Ground-state conditions on ⟨Z⟩ for the mixed-field Ising antiferromagnet on the octahedral lattice, g = 4, h = 10

Spins 1/2 with Pauli matrices X, Y, Z sit on the infinite octahedral lattice (corner-sharing octahedra, as the anions of a cubic perovskite). Its 3D cell has three sites (A1 to A3), and A2(−1,0,0) is A2 shifted by (−1,0,0) cells. Each cell's twelve bonds are equivalent, with J = 1: A1–A2, A1–A2(−1,0,0), A1–A2(0,0,1), A1–A2(−1,0,1), A1–A3, A1–A3(−1,0,0), A1–A3(0,1,0), A1–A3(−1,1,0), A2–A3, A2–A3(0,1,0), A2–A3(0,0,−1), A2–A3(0,1,−1).
H = Σ J ZᵢZⱼ − h Σ Xᵢ − g Σ Zᵢ counts each bond once, with g = 4 and h = 10. Bound m, the mean of ⟨Z⟩ over the sites, from both sides, for every periodic state that has the least energy per site, e.

Bounds and ranges are rounded outwards (lower ends down, upper ends up). Widths and percentages come from the printed numbers.

Let z be the mean of ⟨ZZ⟩ over the bonds, x that of ⟨X⟩ over the sites and m that of ⟨Z⟩ over the sites. Then e = 4z − 10x − 4m. A ground state is stationary, ⟨[H, O]⟩ = 0 for any local O. It is also stable, ⟨P†[H, P]⟩ ≥ 0, as no local operator P can lower its energy (Bratteli–Kishimoto–Robinson). Both conditions are linear in the state, so they survive averaging over symmetries.

Call A1 site 0 and its neighbours A2, A3, A2(−1,0,0), A2(0,0,1), A3(−1,0,0), A3(0,1,0), A2(−1,0,1), A3(−1,1,0) sites 1 to 8. Then
  [H, Z₀]/2i = 10Y₀
  [H, Y₀]/2i = 4X₀ − 10Z₀ − X₀Z₁ − X₀Z₂ − X₀Z₃ − X₀Z₄ − X₀Z₅ − X₀Z₆ − X₀Z₇ − X₀Z₈
For P = aZ₀ + ibY₀, stability reads a²(10x) + 2ab(10) + b²(4m + 10x − 8z) ≥ 0 for all real a and b. In particular a = ±b gives 20x + 4m − 8z + 20 ≥ 0 and 20x + 4m − 8z − 20 ≥ 0.
Stationarity of Y₀Z₁, with equivalent strings merged, is
  −x + 4⟨X₀Z₁⟩ + 10⟨Y₀Y₁⟩ − 10z − 2⟨X₀Z₁Z₂⟩ − ⟨X₀Z₁Z₃⟩ − ⟨X₀Z₁Z₄⟩ − 2⟨X₀Z₁Z₅⟩ − ⟨X₀Z₁Z₇⟩ = 0.

Any state bounds e from above. These repeat a unit along the given cell vectors, perhaps with commuting or disjoint gates on top, so that interval arithmetic can evaluate them on the infinite lattice.
optimized unit | repeated by | e ≤
three unentangled spins | (1,0,0) (0,1,0) (0,0,1) | −10.4414
three spins with 12 commuting gates exp(−iθSᶻSᶻ), one a bond, in local axes | (1,0,0) (0,1,0) (0,0,1) | −10.5214
one 12-site cluster | (1,1,0) (1,0,−2) (1,−1,0) | −10.4857
one 12-site cluster joined by three 4-site gates | (1,1,0) (1,0,−2) (1,−1,0) | −10.5087

The matrix ⟨P†Q⟩ over any list of operators is positive semidefinite in every state. A ground state averaged over symmetries keeps its energy, so entries can be equated under translations and 48 point operations, and many vanish or coincide by spin symmetries and time reversal. Optimizing over the remaining entries, or moments, is a semidefinite program, whose dual certificate is verified in interval arithmetic. The list is centred on A1, with 1 included, and reach is the sum of an operator's sites' distances from the centre, in bonds. This positivity uses X, Y, Z to reach 2 (117); H's own bond strings to reach 3 (56); other Pauli strings on bonds to reach 1 (64). Stability uses X, Y, Z to reach 1 (27); bond strings to reach 1 (72). The equations come from those short products O of two listed operators whose commutator needs no new moment. Each row minimizes and maximizes m, and also e where no trial energy is assumed.
row | constraints | moments | equations | m | width, of the possible 2 | e | seconds for m
1 | positivity, and e at most the unentangled state's | 503 | 0 | 0.121 to 0.307 | 9.3% | ≥ −10.5236 | 2
2 | positivity, and e at most the best trial state's | 503 | 0 | 0.199 to 0.230 | 1.6% | ≥ −10.5236 | 3
3 | positivity and stationarity, with no trial state | 503 | 16 | −0.682 to 0.229 | 46% | −10.5236 to 11.9249 | 2
4 | row 3, and stability for P on one site | 503 | 16 | 0.210 to 0.216 | 0.30% | −10.5236 to −10.4407 | 2
5 | row 3, and stability for sums of one-site operators | 503 | 16 | 0.214 to 0.215 | 0.050% | −10.5236 to −10.5200 | 2
6 | row 5, with bond strings in those sums | 736 | 47 | 0.214 to 0.215 | 0.050% | −10.5236 to −10.5222 | 3
7 | row 6 without stationarity | 736 | 0 | 0.214 to 0.215 | 0.050% | −10.5236 to −10.5221 | 3
8 | row 6, and e at most the best trial state's | 736 | 47 | 0.214 to 0.215 | 0.050% | ≥ −10.5236 | 3
9 | row 8 with longer lists | 2933 | 249 | 0.214 to 0.215 | 0.050% | ≥ −10.5234 | 34

A row inherits any bound of a row whose constraints it includes, where that is tighter than its own solve gave. Row 9 takes H's own bond strings to reach 4 (96); other Pauli strings on bonds to reach 2 (128) for positivity and X, Y, Z to reach 2 (117) for stability. The trial energy alone (row 2) leaves a window of 0.031, stability and stationarity alone (row 6) leave 0.001, and together (row 8) they leave 0.001. With no wavefunction at all, the conditions prove e ≤ −10.5222, which beats every trial state here.

The rows' certificates aren't printed. Row 9 gives the best lower bound on e, and row 6 the best upper one. So −10.5234 ≤ e ≤ −10.5222. Diagonalizing 12 sites with periods (1,1,1) (1,1,−1) (1,−1,1) gives an uncertified −10.5196, which the upper bound rules out for the infinite lattice.
The result is 0.214 ≤ m ≤ 0.215, from row 5. The unentangled state has 0.219, which is ruled out, and the best trial state has 0.214. Row 8 also bounds other symmetry-averaged means:
mean | proved range
z | 0.005 to 0.007
x | 0.968 to 0.970
ZZ on A1–A1(1,0,0) (2 steps apart) | 0.053 to 0.061
ZZ on A1–A1(0,1,0) (2 steps apart) | 0.048 to 0.053
ZZ on A1–A1(0,1,1) (3 steps apart) | 0.034 to 0.056
ZZ on A1–A2(1,0,0) (3 steps apart) | 0.037 to 0.053

At other fields, row 6 needs no trial state to give:
h | m | e | width of e's range, relative to its lower end
4 | 0.299 to 0.308 | −4.8347 to −4.8101 | 0.51%
6 | 0.267 to 0.270 | −6.6903 to −6.6838 | 0.097%
8 | 0.238 to 0.239 | −8.5945 to −8.5919 | 0.030%
12 | 0.194 to 0.195 | −12.4684 to −12.4676 | 0.0064%
14 | 0.177 to 0.178 | −14.4239 to −14.4233 | 0.0042%
18 | 0.151 to 0.152 | −18.3565 to −18.3561 | 0.0022%